Local energies of the spin-1 Ising–Heisenberg J₁–J₂ chain with single-ion anisotropy

Each site n ∈ ℤ has a spin Sₙ of length 1 (ħ = 1), and

H = Σₙ [Sₙ·Sₙ₊₁ + 2 SᶻₙSᶻₙ₊₂ + (Sᶻₙ)²].

Bound the ground-state energy per site, e, by Barta's inequality with Jastrow functions.

Bounds are rounded outwards (lower ones down, upper ones and ⟨H⟩ up). Gaps come from the printed bounds.

Turning S₁, S₃, … by π about z leaves no positive off-diagonal element. The ground state is then nonnegative, so for any ψ > 0, e is an average of the local energy Hψ/ψ per site over configurations, and at least its minimum. For spins of length s and z component m, put ψ = φ Π √binomial(2s, s + m). A step from m to m ± 1 then contributes s ∓ m in place of a square root. In patterns, +, 0 and − are m = 1, 0 and −1.

For φ = 1 the local energy is 4 on the repeated pattern +, −1 on 0, 0.5 on +0, 0 on +−, −5/3 on +0−, −2 on ++−− and −1.5 on +0−0, and a search of all patterns finds nothing lower than −2.

For φ = Πₙ u^((Sᶻₙ)²), lowering Sᶻₙ and raising Sᶻₙ₊₁ multiplies φ by u^(−2Sᶻₙ + 2Sᶻₙ₊₁ + 2) (with the values before the move).

pattern | local energy | at u = 5/4
+ | 4 | 4.0000
0 | −u² | −1.5625
+0 | 0.5 | 0.5000
+− | 2 − 2u⁻² | 0.7200
++−− | −1 − u⁻² | −1.6400
+0−0 | −1.5 | −1.5000

Each piece of the local energy depends on at most three consecutive spins, so a configuration is a path through overlapping words, and the lowest is a cycle. The table shows a few, including the lowest from a search of them all, the pattern ++−−, so e ≥ −1.64.

For φ = Πₙ u^((Sᶻₙ)²) v^(SᶻₙSᶻₙ₊₁), lowering Sᶻₙ and raising Sᶻₙ₊₁ multiplies φ by u^(−2Sᶻₙ + 2Sᶻₙ₊₁ + 2) v^(−Sᶻₙ₋₁ + Sᶻₙ − Sᶻₙ₊₁ + Sᶻₙ₊₂ − 1).

pattern | local energy | at u = 4/3, v = 5/4
+ | 4 | 4.0000
0 | −u²v⁻¹ | −1.4222
+0 | 1.5 − v | 0.2500
+− | 2 − 2u⁻²v³ | −0.1973
+0− | −1 − (2/3)u⁻²v | −1.46875
++−− | −1 − u⁻²v⁻¹ | −1.4500

With words of four spins, the search finds no cycle below the pattern +0−, so e ≥ −1.46875.

For φ = Πₙ u^((Sᶻₙ)²) v^(SᶻₙSᶻₙ₊₂), lowering Sᶻₙ and raising Sᶻₙ₊₁ multiplies φ by u^(−2Sᶻₙ + 2Sᶻₙ₊₁ + 2) v^(−Sᶻₙ₋₂ + Sᶻₙ₋₁ − Sᶻₙ₊₂ + Sᶻₙ₊₃).

pattern | local energy | at u = 22/19, v = 14/17
+ | 4 | 4.0000
0 | −u² | −1.3407
+0 | 1.5 − v⁻² | 0.0255
+− | 2 − 2u⁻²v⁻⁴ | −1.2432
++−− | −1 − u⁻²v⁴ | −1.3431
+00− | 0.25 − 0.5(u⁻² + v⁻²) − 0.125(u²v⁻⁴ + u²v⁴) | −1.3016

With words of six spins, the search finds no cycle below the pattern ++−−, so e ≥ −1.3431.

A matrix-product state of bond dimension 32 gives e ≤ −1.115. Each row below optimizes one factor for every product of z components of its type and of even degree. The factors printed above were simplified, so a row of the same type can do better. A gap is the distance to −1.115 as a fraction of that bound's depth below the infinite-temperature energy of 2/3.

products | factors | e ≥ | gap | some lowest patterns | ⟨H⟩ in ψ | time
one site | 1 | −1.619 | 28% | 0, ++−− | −0.326 | 0.01 s
pairs, distance ≤ 1 | 2 | −1.458 | 19% | 0, +0−, +−0 | 0.151 | 0.01 s
pairs, distance ≤ 2 | 3 | −1.336 | 12% | 0, +−, ++−− | −0.570 | 0.01 s
pairs, distance ≤ 3 | 4 | −1.198 | 4.7% | 0, ++−−, ++++−+−−−−+− | −0.985 | 0.05 s
pairs, distance ≤ 4 | 5 | −1.198 | 4.7% | 0, ++−−, ++++−+−−−−+− | not computed | 0.3 s
degree ≤ 4, distance ≤ 2 | 8 | −1.287 | 9.7% | 0, +−, ++−− | −0.520 | 0.04 s
degree ≤ 4, distance ≤ 3 | 17 | −1.154 | 2.2% | ++−−, +++−−−, +0−+0−0 | −0.973 | 0.2 s

So local energies and that state give −1.154 ≤ e ≤ −1.115. The lower bound comes from the optimized factors of the row “degree ≤ 4, distance ≤ 3”, by a separate certificate that is not printed. For comparison, locally translation-invariant density matrices on five spins give e ≥ −1.139 (0.3 s), a gap of 0.024, which is 1.6 times narrower than the 0.039 of local energies. Altogether, with those density matrices, −1.139 ≤ e ≤ −1.115.